Beyond T2 with three-electron density matrices: HOB with B–O–H at 135°, (6e, 5o)

The model geometry is linear, with these bond lengths in Å: B–O 1.28; O–H 0.95. From there the angle B–O–H is set to 135°. H is the Coulomb Hamiltonian of 6 electrons in the 5 natural orbitals of a ¹A′ CASSCF/cc-pVDZ solution, with 4 inner orbitals (4 a′) kept full. This finite model is defined by its integrals in double precision, and its lower bounds say nothing about the continuum.

Orbitals (Cs labels; main atomic weights):
1 (a′): on B; B 2s 76%, B 2p 17%
2 (a′): on O; O 2p 83%, B 2p 14%
3 (a″): π(B–O); O 2p 87%, B 2p 12%
4 (a″): π*(B–O); B 2p 57%, O 2p 9%, non-valence 34%
5 (a′): mixed; B 2p 46%, O 2p 9%, non-valence 35%

The determinant Φ with occupations |22200⟩ lies at −100.1050 hartree. E is H's lowest singlet eigenvalue, in millihartree (mEh) from there, and −E will be called the correlation energy. How much of the gap that the two-electron conditions leave do the four three-electron conditions close, and which of them matter?

Energy bounds are rounded outwards (lower ones down, upper ones up). The gaps and percentages that follow come from the printed numbers, and are rounded up where marked ≤.

⟨H⟩ is linear in the one- and two-electron density matrices (the moments), so its minimum under conditions that every state obeys is a lower bound, here certified in interval arithmetic. The minimizing moments are called the optimum. With annihilators a, occupations n = a†a and their total N, ⟨B†B⟩ ≥ 0 for any linear combination B of monomials aa (D), a†a† (Q) or a†a (G). For aaa (T1) or a†aa (T2), the three-electron terms cancel in ⟨B†B + BB†⟩ ≥ 0. The moments are spin-invariant, and obey the sum rules ⟨X(N − 6)⟩ = ⟨XS_z⟩ = 0 for X = 1 or a†a.

Full CI (28 ¹A′ functions) gives a state Ψ with the leading weights |22200⟩ 0.978, |21111⟩ 0.0093, |22020⟩ 0.0065, |20202⟩ 0.0047, |02220⟩ 0.00041. Ψ proves E ≤ −49.5562 and is numerically exact, so a lower bound's gap to that is its own slack. With two-electron moments alone:
conditions | E ≥ | gap | gap over −E | seconds
DQG | −50.486 | 0.9298 | 1.9% | 0.1
DQG+T1 | −50.107 | 0.5508 | 1.1% | 0.2
DQG+T1+T2 | −49.6524 | 0.0962 | 0.19% | 0.4

T1 and T2 each ask only that a sum of two squares be positive. With three-electron moments as further unknowns, each square can be held positive alone: ⟨B†B⟩ ≥ 0 for B of type aaa (D3) and a†a†a† (Q3), which add up to T1, and a†aa (E3) and a†a†a (F3), which add up to T2. The sum rules, now also with X = a†a†aa, tie the 20 electron triples to the 15 pairs. The unknowns grow from 106 to 557, and the new conditions are matrices of these sizes, by spatial symmetry.
operators | a′ | a″
D3, Q3, spin 1/2 | 20 | 20
D3, Q3, spin 3/2 | 4 | 6
E3, F3, spin 1/2 | 63 | 62
E3, F3, spin 3/2 | 24 | 26

Each line below adds some of them to DQG+T1+T2. An eigenvalue is the least value of a condition's mean square over B with coefficients of norm 1, and the last column has those below −10⁻⁵ of the conditions left out, at the optimum found. That optimum is uncertified. Its three-electron moments do not enter ⟨H⟩ and need not be unique, so one violated inequality can sometimes be mended at no cost, even where the whole condition cannot.
added | E ≥ | gap over −E | share of the DQG+T1+T2 gap closed | seconds | eigenvalues
D3 and Q3 | −49.6422 | 0.17% | 11% | 1.0 | E3 −0.00056, F3 −0.00062
E3 | −49.5567 | 0.0010% | 99.5% | 1.5 | F3 −0.00001
F3 | −49.5563 | ≤ 0.00021% | 99.9% | 1.3 | –
E3 and F3 | −49.5563 | ≤ 0.00021% | 99.9% | 1.4 | –
all four | −49.5563 | ≤ 0.00021% | 99.9% | 1.5 | –

With D3 and Q3, the optimum violates F3, for example on orbitals 2 [on O], 3 [π(B–O)], 4 [π*(B–O)] and 5 [mixed]. Take B₁ = a†₄↓a†₅↑a₃↓, B₂ = a†₄↑a†₅↑a₃↑ and B₃ = a†₂↓a†₅↑a₅↓.
rounded mean of | Ψ | optimum
B₁†B₁ = n₃↓(1−n₄↓)(1−n₅↑) = n₃↓ − n₃↓n₄↓ − n₃↓n₅↑ + n₃↓n₄↓n₅↑ | 0.98130 | 0.98121
B₂†B₂ = n₃↑(1−n₄↑)(1−n₅↑) | 0.98021 | 0.98011
B₃†B₃ = (1−n₂↓)(1−n₅↑)n₅↓ | 0.00453 | 0.00447
B₁†B₂ = −(1−n₅↑)a†₃↓a†₄↑a₄↓a₃↑ | 0.00219 | 0.00208
B₁†B₃ = −(1−n₅↑)a†₂↓a†₃↓a₅↓a₄↓ | −0.04074 | −0.04099
B₂†B₃ = −(1−n₅↑)a†₂↓a†₃↑a₅↓a₄↑ | −0.05240 | −0.05261
For B = 3B₁ + 4B₂ + 70B₃, the last column gives ⟨B†B⟩ = 9×0.98121 + 16×0.98011 + 4900×0.00447 + 24×0.00208 − 420×0.04099 − 560×0.05261 = −0.21183, against 0.30982 in Ψ. T2 lets this pass, because the optimum's ⟨BB†⟩ is about 22, which makes up for it. Imposing this 3×3 block alone gives E ≥ −49.6347, closing 8.7% of the gap of that rung.

The optima can be compared with Ψ. In this selection, n with no arrow counts both spins, and S is an orbital's spin.
rounded mean of | Ψ | all four | DQG+T1+T2 | DQG
n₁ | 1.999 | 1.999 | 1.999 | 1.998
n₂ | 1.981 | 1.981 | 1.981 | 1.980
n₃ | 1.977 | 1.977 | 1.977 | 1.976
n₄ | 0.024 | 0.024 | 0.024 | 0.025
n₅ | 0.020 | 0.020 | 0.020 | 0.021
a†₄↑a†₄↓a₃↓a₃↑ | −0.080 | −0.080 | −0.080 | −0.082
a†₅↑a†₅↓a₂↓a₂↑ | −0.068 | −0.068 | −0.069 | −0.070
a†₄↑a†₄↓a₁↓a₁↑ | −0.020 | −0.020 | −0.020 | −0.024
S₂·S₅ | −0.007 | −0.007 | −0.006 | −0.007

So −49.5563 ≤ E ≤ −49.5562. The three-electron conditions close the gap to 0.0001 mEh, for 3.8 times the run time.